Casimir bounds for Fe₇ as a sulfide-bridged vertex-sharing double cubane

Sites 1, 2, 3, 5, 6, 7 are Fe²⁺ (s = 2); site 4 is Fe³⁺ (s = 5/2). H = Σ J Sᵢ·Sⱼ over 12 bonds (model values, cm⁻¹):
J = 250 on 1–4, 2–4, 3–4, 4–5, 4–6, 4–7
J = 100 on 1–2, 1–3, 2–3, 5–6, 5–7, 6–7
Bound E₀, the lowest of its 93,750 energies, by splitting H into solvable pieces.

Bounds are rounded outwards (lower ones down, upper ones up). Gaps, the slack and its shares come from the printed numbers.

If H is a sum of pieces, E₀ is at least the sum of their lowest eigenvalues. S(A) sums the spins on the sites A, so S(A)² = Σ s(s+1) + 2Σ Sᵢ·Sⱼ. Two such spins of sizes a and b, coupled to c (written a ⊗ b → c), have S(A)·S(B) = [c(c+1) − a(a+1) − b(b+1)]/2. Images are under the 72 symmetries generated by (2 3), (6 7), (5 6), (1 2) and (1 5)(2 6)(3 7).

Minimizing each bond, E₀ ≥ −6×100×2×(2 + 1) − 6×250×2×(5/2 + 1) = −14100. That would need S₄·S(1,2,3,5,6,7) = −6×7 = −42, below its minimum −32.5.

A star is a site with some of its neighbours. A linear program shares the couplings among stars:
  200 S₄·S(1,2,3,5,6,7) ≥ −200×(5/2)×(12 + 1) = −6500
  50 S₁·S(2,3,4) ≥ −50×2×(13/2 + 1) = −750; likewise S₂·S(1,3,4), S₃·S(1,2,4), S₅·S(4,6,7), S₆·S(4,5,7) and S₇·S(4,5,6)
Pairs in several pieces get their full J: 2×50 = 100 on 1–2; 200 + 50 = 250 on 1–4 (and pairs equivalent by symmetry). So E₀ ≥ −6500 − 6×750 = −11000. No weights do better: ⟨Sᵢ·Sⱼ⟩ = −115/24 on 1–2, 1–3, 2–3, 5–6, 5–7, 6–7; −65/12 on 1–4, 2–4, 3–4, 4–5, 4–6, 4–7 obeys all such inequalities at this energy. But it makes S(1,2,3,4)² = 26.75 + 2×(−3×115/24 − 3×65/12) = −34.5, below its minimum 0.75.

Adding triangles and tetrahedra:
  150 S₄·S(1,2,3,5,6,7) ≥ −150×(5/2)×(12 + 1) = −4875
  50 S(1,2,3,4)² ≥ 50×(1/2)×(3/2) = 37.5; likewise S(4,5,6,7)²
Pairs in several pieces get their full J: 150 + 100 = 250 on 1–4 (and pairs equivalent by symmetry). Subtract the squares' s(s+1) terms, 100×8.75 + 300×6 = 2675. So E₀ ≥ −4875 + 2×37.5 − 2675 = −7475. Bicliques such as S(1,2)·S(3,4) gain nothing.

S(A)², S(B)² and S(A)·S(B) commute, so mixed pieces are solvable too, bonded or not:
  250 S₄·S(1,2,3,5,6,7) + 27 S(1,2,3,5,6,7)² is least at 5/2 ⊗ 11 → 17/2: 250×(−30) + 27×132 = −3936
  −54 S(1,2,3)·S(5,6,7) + 23 S(1,2,3)² + 23 S(5,6,7)² is least at 6 ⊗ 6 → 12: −54×36 + 23×42 + 23×42 = −12
Pairs in several pieces get their full J: 54 + 46 = 100 on 1–2; 54 − 54 = 0 on 1–5. Subtract the squares' s(s+1) terms, 300×6 = 1800. So E₀ ≥ −3936 − 12 − 1800 = −5748.

Any state's mean energy bounds E₀ from above. A collinear state with 4 down frustrates 1–2, 1–3, 2–3, 5–6, 5–7, 6–7 and gives −6×1250 + 6×400 = −5100. In a coupled state Sᵢ acts as gᵢS(A) (projection theorem), with g = 1 at first. Joining A to B adds the energy K times the product S(A)·S(B), where K = Σ J gᵢgⱼ over the bonds between them:
  Align S(1,2,3,5,6,7) to 12: g = 1/6, inner bonds 6×100×4 = 2400.
  S(1,2,3,5,6,7) with S₄, 12 ⊗ 5/2 → 19/2: product (99.75 − 156 − 8.75)/2 = −32.5, K = 6×250×(1/6) = 250, energy −8125.
So E₀ ≤ 2400 − 8125 = −5725, with S = 19/2.

method | certified E₀ | relative gap to −5725.0
12 bonds | ≥ −14100.0 | 146%
+ 81 stars | ≥ −11000.0 | 92%
+ 10 triangles and tetrahedra | ≥ −7475.0 | 31%
+ 6 bicliques | ≥ −7475.0 | 31%
2 pieces as above | ≥ −5748.0 | 0.40%
best mixed pieces found (<0.1 s) | ≥ −5746.2 | 0.37%
SDP, ⟨O†O⟩ ≥ 0 for O linear in the spins (3 moments, <0.1 s) | ≥ −7268.6 | 27%
SDP, O quadratic (19 moments, <0.1 s) | ≥ −5743.1 | 0.32%
collinear | ≤ −5100.0 | 11%
coupled | ≤ −5725.0 | 0
matrix-product state (6 multiplets kept, S = 19/2, 1 s) | ≤ −5724.99 | <0.001%

Uncertified ⟨Sᵢ·Sⱼ⟩, averaged over images, in the matrix-product state (coupled state in brackets): 4.00 (4.00) on 1–2, −5.42 (−5.42) on 1–4. The last split's slack, −5725 + 5748 = 23, divides among its pieces by how far their means in that state (from unrounded correlations) exceed their minima:
piece | mean | minimum | share with images
250 S₄·S(1,2,3,5,6,7) + 27 S(1,2,3,5,6,7)² | −3913 | −3936 | 100%
−54 S(1,2,3)·S(5,6,7) + 23 S(1,2,3)² + 23 S(5,6,7)² | −12 | −12 | 0%